H₂⁺ at a bond length of 4 in a spheroidal cavity: a lower bound from the local energy, built term by term

An electron moves around two fixed nuclei on the z axis: A, of charge 1, at z = −2, and B, of charge 1, at z = 2. Its distances are a from A and b from B. A hard wall confines it to a + b ≤ 16. E is the ground-state energy. In atomic units, without the constant Coulomb energy between A and B,
  H = −∇²/2 + V, with V = −1/a − 1/b.
A large variational calculation gives E ≈ −0.796056 (computed). The task is to prove a lower bound without a basis set.

The configurations are |a − b| ≤ 4 ≤ a + b ≤ 16. Let c = (a² + b² − 16)/(2ab), the cosine of the angle between the directions to A and B. The lowest state is unique and has no nodes, so it is a function of a and b that is symmetric in a and b. With Δ = ∇²,
  |∇a|² = 1, |∇b|² = 1, ∇a·∇b = c, Δa = 2/a, Δb = 2/b.

The local energy of φ = exp(−S) is
  W = Hφ/φ = V + ΔS/2 − |∇S|²/2.
For any state ψ of this form, integration by parts gives ⟨ψ|H − W|ψ⟩ = ∫|∇ψ − ψ∇φ/φ|²/2 ≥ 0, so E ≥ inf W (Barta's inequality). Here S must be finite inside the region. It may have cusps, but no kink across a surface, which would add a delta function to W. W is concave in the coefficients of S, so optimizing them is a convex problem with one constraint for each configuration, and only a few constraints are active. Adding a multiple of f to S changes W at the rate Δf/2 − ∇S·∇f. It can raise the best bound by at most its coefficient times the sum of these rates, weighted by the active constraints' Lagrange multipliers. Limits are for ε → 0⁺. Where W diverges, the constraint is that its leading coefficient is not negative, and the rates are those of that coefficient. The rates use the printed coefficients. Multipliers and optimized values are only computed. The multipliers add up to 1, apart from those where W diverges, and negligible ones are left out. “Proved” means that W ≥ the bound, with its denominators cleared, was verified rigorously for all configurations by Bernstein subdivision. Proved bounds are rounded down, and the gaps and their percentages come from the bounds and E as printed.

Start with S = α(a + b) + β ln(16 − a − b), for which
  W = (α − 1)/a + (α − 1)/b − β/(a(16 − a − b)) − β/(b(16 − a − b)) − β/(16 − a − b)² − βc/(16 − a − b)² − (α − β/(16 − a − b))² − c(α − β/(16 − a − b))².
With β = 0 and α = 1, E ≥ −2 is proved, which leaves a gap of 1.2 to the computed E.
At the optimum, the active constraints are:
  (1) a = 5, b = 1 (on the axis, on the side of B): W = −2α² + 2αβ/5 − β²/50 + 6α/5 − 7β/50 − 6/5, multiplier 1
  (2) a = 4 + ε, b = ε (at B): εW → α − β/12 − 1, multiplier 2.8
  (3) a = 8 − ε, b = 8 − ε (at the wall, in the midplane): ε²W → −15β²/32 − 15β/32, multiplier 0.057
Constraint (1) lies on a = 4 + b, where
  W = (α − 1)/b + (α − 1)/(4 + b) − β/(2(4 + b)(6 − b)) − β/(2b(6 − b)) − β/(2(6 − b)²) − (2α − β/(6 − b))²/2.

Each new term comes from a scan of simple ones, with constants sized from the variational wave function. Every candidate in turn is added, with all the coefficients roughly optimized, and one is picked by how much of the gap it closes, with a penalty for a long Δf. The other candidates shown are sampled afterwards, favouring those that gain, but leaving out any that beat it or nearly tie. Pairs of the candidates shown are tried too, though some may be skipped. A pair is kept only if it looks clearly better than those tried that include the term picked and have no tiny coefficient. The search also tries dropping a term that it added earlier, or changing any constant in it. These tries are reported only when they are adopted.

Round 1. About 40 candidates are tried for a term γf, including these:
  f = ln(5 + a + b), Δf = 2/(a(5 + a + b)) + 2/(b(5 + a + b)) − 2(1 + c)/(5 + a + b)².
  f = a²/(30 + a²) + b²/(30 + b²), Δf = 6/(30 + a²) − 14a²/(30 + a²)² + 8a⁴/(30 + a²)³ + 6/(30 + b²) − 14b²/(30 + b²)² + 8b⁴/(30 + b²)³.
  f = ln(20 + (a − b)²), Δf = 4(a − b)/(a(20 + (a − b)²)) − 4(a − b)/(b(20 + (a − b)²)) + 4(1 − c)/(20 + (a − b)²) + 8(a − b)²(c − 1)/(20 + (a − b)²)².
  f = b/(3 + a) + a/(3 + b), Δf = 2/(b(3 + a)) − 2b/(a(3 + a)²) − 2c/(3 + a)² + 2b/(3 + a)³ + 2/(a(3 + b)) − 2a/(b(3 + b)²) − 2c/(3 + b)² + 2a/(3 + b)³.
  f = 1/(a + b), Δf = −32/(ab(a + b)³).
With all the coefficients optimized again:
  f | rates at (1), (2), (3) | weighted sum | best γ | bound
  ln(5 + a + b) | −0.27, 0.11, 0 | 0.038 | no gain (meaning under about 1% of what is left to gain)
  a²/(30 + a²) + b²/(30 + b²) | −0.22, 0, 0 | −0.22 | −11 | −1.18
  ln(20 + (a − b)²) | −0.18, −0.22, 0 | −0.80 | −2.0 | −0.83
  b/(3 + a) + a/(3 + b) | −0.23, −0.30, 0 | −1.1 | −1.7 | −0.98
  1/(a + b) | 0.096, −0.063, 0 | −0.080 | no gain
Keep ln(20 + (a − b)²), so that S = α(a + b) + β ln(16 − a − b) + γ ln(20 + (a − b)²).
With γ = −1.96, β = −0.2 and α = 0.555, E ≥ −0.829 is proved, which leaves a gap of 0.033.
At the optimum, the active constraints are:
  (1) a = 2.46, b = 2.46 (in the midplane): multiplier 0.75
  (2) a = 4.47, b = 0.47 (on the axis, on the side of B): multiplier 0.23
  (3) a = 9, b = 5 (on the axis, on the side of B): multiplier 0.02
Constraint (1) lies on a = b, where
  W = γ(8 − b²)/(10b²) + 2(α − 1)/b + γ/10 − β/(b(8 − b)) + β(8 − b²)/(4b²(8 − b)²) − β/(4(8 − b)²) − 8(b² − 4)(α − 0.5β/(8 − b))²/b⁴ − (α(b² − 8)/b² + α − 0.5β(b² − 8)/(b²(8 − b)) − 0.5β/(8 − b))²/2.

Round 2. About 40 candidates are tried for a term δf, including these:
  f = b/(10 + a) + a/(10 + b), Δf = 2/(b(10 + a)) − 2b/(a(10 + a)²) − 2c/(10 + a)² + 2b/(10 + a)³ + 2/(a(10 + b)) − 2a/(b(10 + b)²) − 2c/(10 + b)² + 2a/(10 + b)³.
  f = a²/(10 + a²) + b²/(10 + b²), Δf = 6/(10 + a²) − 14a²/(10 + a²)² + 8a⁴/(10 + a²)³ + 6/(10 + b²) − 14b²/(10 + b²)² + 8b⁴/(10 + b²)³.
  f = a²/(3 + a²) + b²/(3 + b²), Δf = 6/(3 + a²) − 14a²/(3 + a²)² + 8a⁴/(3 + a²)³ + 6/(3 + b²) − 14b²/(3 + b²)² + 8b⁴/(3 + b²)³.
  f = 1/(a² + b²), Δf = −4(32 − a² − b²)/(a² + b²)³.
  f = (a − b)⁴, Δf = 8(a − b)³/a − 8(a − b)³/b + 24(1 − c)(a − b)².
With all the coefficients optimized again:
  f | rates at (1), (2), (3) | weighted sum | best δ | bound
  b/(10 + a) + a/(10 + b) | 0.0090, −0.068, −0.081 | −0.011 | −1.2 | −0.817
  a²/(10 + a²) + b²/(10 + b²) | −0.033, 0.065, −0.13 | −0.012 | no gain
  a²/(3 + a²) + b²/(3 + b²) | −0.116, 0.416, −0.0627 | 0.0074 | no gain
  1/(a² + b²) | 0.0037, 0.025, 0.0034 | 0.0086 | 0.14 | −0.827
  (a − b)⁴ | 0, −490, −23 | −110 | −0.00023 | −0.805
Keep (a − b)⁴, so that S = α(a + b) + β ln(16 − a − b) + γ ln(20 + (a − b)²) + δ(a − b)⁴.
With δ = −0.00022, γ = −1.784, β = −0.2 and α = 0.545, E ≥ −0.805 is proved, which leaves a gap of 0.0089.
At the optimum, the active constraints are:
  (1) a = 4.21, b = 0.75 (on the side of B): multiplier 0.5298
  (2) a = 2.47, b = 2.47 (in the midplane): multiplier 0.45
  (3) a = 7.1, b = 7.1 (in the midplane): multiplier 0.02
  (4) a = 9.1, b = 5.1 (on the axis, on the side of B): multiplier 0.0002

Round 3. About 35 candidates are tried for a term ηf, including these:
  f = ln(30 + a²) + ln(30 + b²), Δf = 6/(30 + a²) − 4a²/(30 + a²)² + 6/(30 + b²) − 4b²/(30 + b²)².
  f = 1/(a + b).
  f = (a + b)³, Δf = 6a²/b + 30a + 6b²/a + 30b + 12ac + 12bc.
  f = ln(a² + b²), Δf = 4(16 + a² + b²)/(a² + b²)².
  f = a² + b², Δf = 12.
  f = ln(2 + a + b), Δf = 2/(a(2 + a + b)) + 2/(b(2 + a + b)) − 2(1 + c)/(2 + a + b)².
With all the coefficients optimized again:
  f | rates at (1), (2), (3), (4) | weighted sum | best η | bound
  ln(30 + a²) + ln(30 + b²) | 0.0056, 0.041, −0.38, −0.40 | 0.014 | 0.21 | −0.8028
  1/(a + b) | 0.021, 0.010, 0.012, 0.013 | 0.016 | 0.37 | −0.7997
  (a + b)³ | 43, 23, −1100, −1200 | 11 | 0.000074 | −0.8042
  ln(a² + b²) | −0.11, 0.065, −0.32, −0.32 | −0.035 | −0.025 | −0.8044
  a² + b² | 0.26, 2.2, −28, −31 | 0.56 | 0.0042 | −0.8026
  ln(2 + a + b) | −0.023, −0.0094, −0.14, −0.15 | −0.019 | −0.37 | −0.7985
Keep ln(2 + a + b), so that S = α(a + b) + β ln(16 − a − b) + γ ln(20 + (a − b)²) + δ(a − b)⁴ + η ln(2 + a + b).
With η = −0.37, δ = −0.00023, γ = −1.767, β = −0.02 and α = 0.615, E ≥ −0.7986 is proved, which leaves a gap of 0.0025.
At the optimum, the active constraints are:
  (1) a = 4.55, b = 1.09 (on the side of B): multiplier 0.52
  (2) a = 2.8, b = 2.8 (in the midplane): multiplier 0.2
  (3) a = 2, b = 2 (between A and B, in the midplane): W = α − β/12 + γ/5 + η/6 − 1, multiplier 0.2
  (4) a = 3.73, b = 0.27 (between A and B, on the side of B): multiplier 0.07
  (5) a = 7, b = 7 (in the midplane): multiplier 0.01
Constraint (4) lies on a = 2 + 0.5ℓ, b = 2 − 0.5ℓ for some ℓ, where
  W = 24δℓ² + 4γ/(20 + ℓ²) + 4γℓ/((20 + ℓ²)(4 + ℓ)) − 4γℓ/((20 + ℓ²)(4 − ℓ)) − 8γℓ²/(20 + ℓ²)² + (12α − β + 2η − 12)/(6(4 + ℓ)) + 8δℓ³/(4 + ℓ) + (12α − β + 2η − 12)/(6(4 − ℓ)) − 8δℓ³/(4 − ℓ) − (8δℓ³ + 4γℓ/(20 + ℓ²))²/2.

Round 4. About 25 candidates are tried for a term ζf, including these:
  f = ln(3 + a) + ln(3 + b), Δf = 2/(a(3 + a)) − 1/(3 + a)² + 2/(b(3 + b)) − 1/(3 + b)².
  f = ln(30 + a²) + ln(30 + b²).
  f = ln(1 + a) + ln(1 + b), Δf = 2/(a(1 + a)) − 1/(1 + a)² + 2/(b(1 + b)) − 1/(1 + b)².
  f = ln(2 + (a − b)²), Δf = 4(a − b)/(a(2 + (a − b)²)) − 4(a − b)/(b(2 + (a − b)²)) + 4(1 − c)/(2 + (a − b)²) + 8(a − b)²(c − 1)/(2 + (a − b)²)².
  f = (a − b)⁶, Δf = 12(a − b)⁵/a − 12(a − b)⁵/b + 60(1 − c)(a − b)⁴.
  f = (a − b)²/(10 + (a − b)²), Δf = 20(160 − 78a² + 156ab − 78b² + a⁴ − 4a³b + 6a²b² − 4ab³ + b⁴)/(ab(10 + a² − 2ab + b²)³).
With all the coefficients optimized again:
  f | rates at (1), (2), (3), (4), (5) | weighted sum | best ζ | bound
  ln(3 + a) + ln(3 + b) | −0.146, −0.0985, 0.16, 0.982, −0.203 | 0.0031 | no gain
  ln(30 + a²) + ln(30 + b²) | −0.070, −0.028, 0.16, 0.28, −0.35 | 0.0061 | no gain
  ln(1 + a) + ln(1 + b) | −0.300, −0.174, 0.222, 2.16, −0.256 | 0.0022 | no gain
  ln(2 + (a − b)²) | −0.22, 1.0, 2, −1.1, 0.16 | 0.41 | 0.0041 | −0.79785
  (a − b)⁶ | 690, 0, 0, 3400, 0 | 600 | 0.0000035 | −0.79644
  (a − b)²/(10 + (a − b)²) | −0.071, 0.20, 0.4, −0.35, 0.033 | 0.059 | 0.037 | −0.79728
Keep (a − b)⁶, so that S = α(a + b) + β ln(16 − a − b) + γ ln(20 + (a − b)²) + δ(a − b)⁴ + η ln(2 + a + b) + ζ(a − b)⁶.
With ζ = 0.0000035, η = −0.37, δ = −0.0003072, γ = −1.7508, β = −0.028 and α = 0.61315, E ≥ −0.79646 is proved, which leaves a gap of 0.00040.
The search went further, but those steps are left out, as each gained little or was not proved.

In all, S = 0.61315(a + b) − 0.028 ln(16 − a − b) − 1.7508 ln(20 + (a − b)²) − 0.0003072(a − b)⁴ − 0.37 ln(2 + a + b) + 0.0000035(a − b)⁶
gives E ≥ −0.79646. The gap is 0.034% of the first one. Optimized, all the terms give −0.79644, and leaving out one that was added earlier would give:
  without ln(20 + (a − b)²): −0.916
  without (a − b)⁴: −0.8041
  without ln(2 + a + b): −0.8031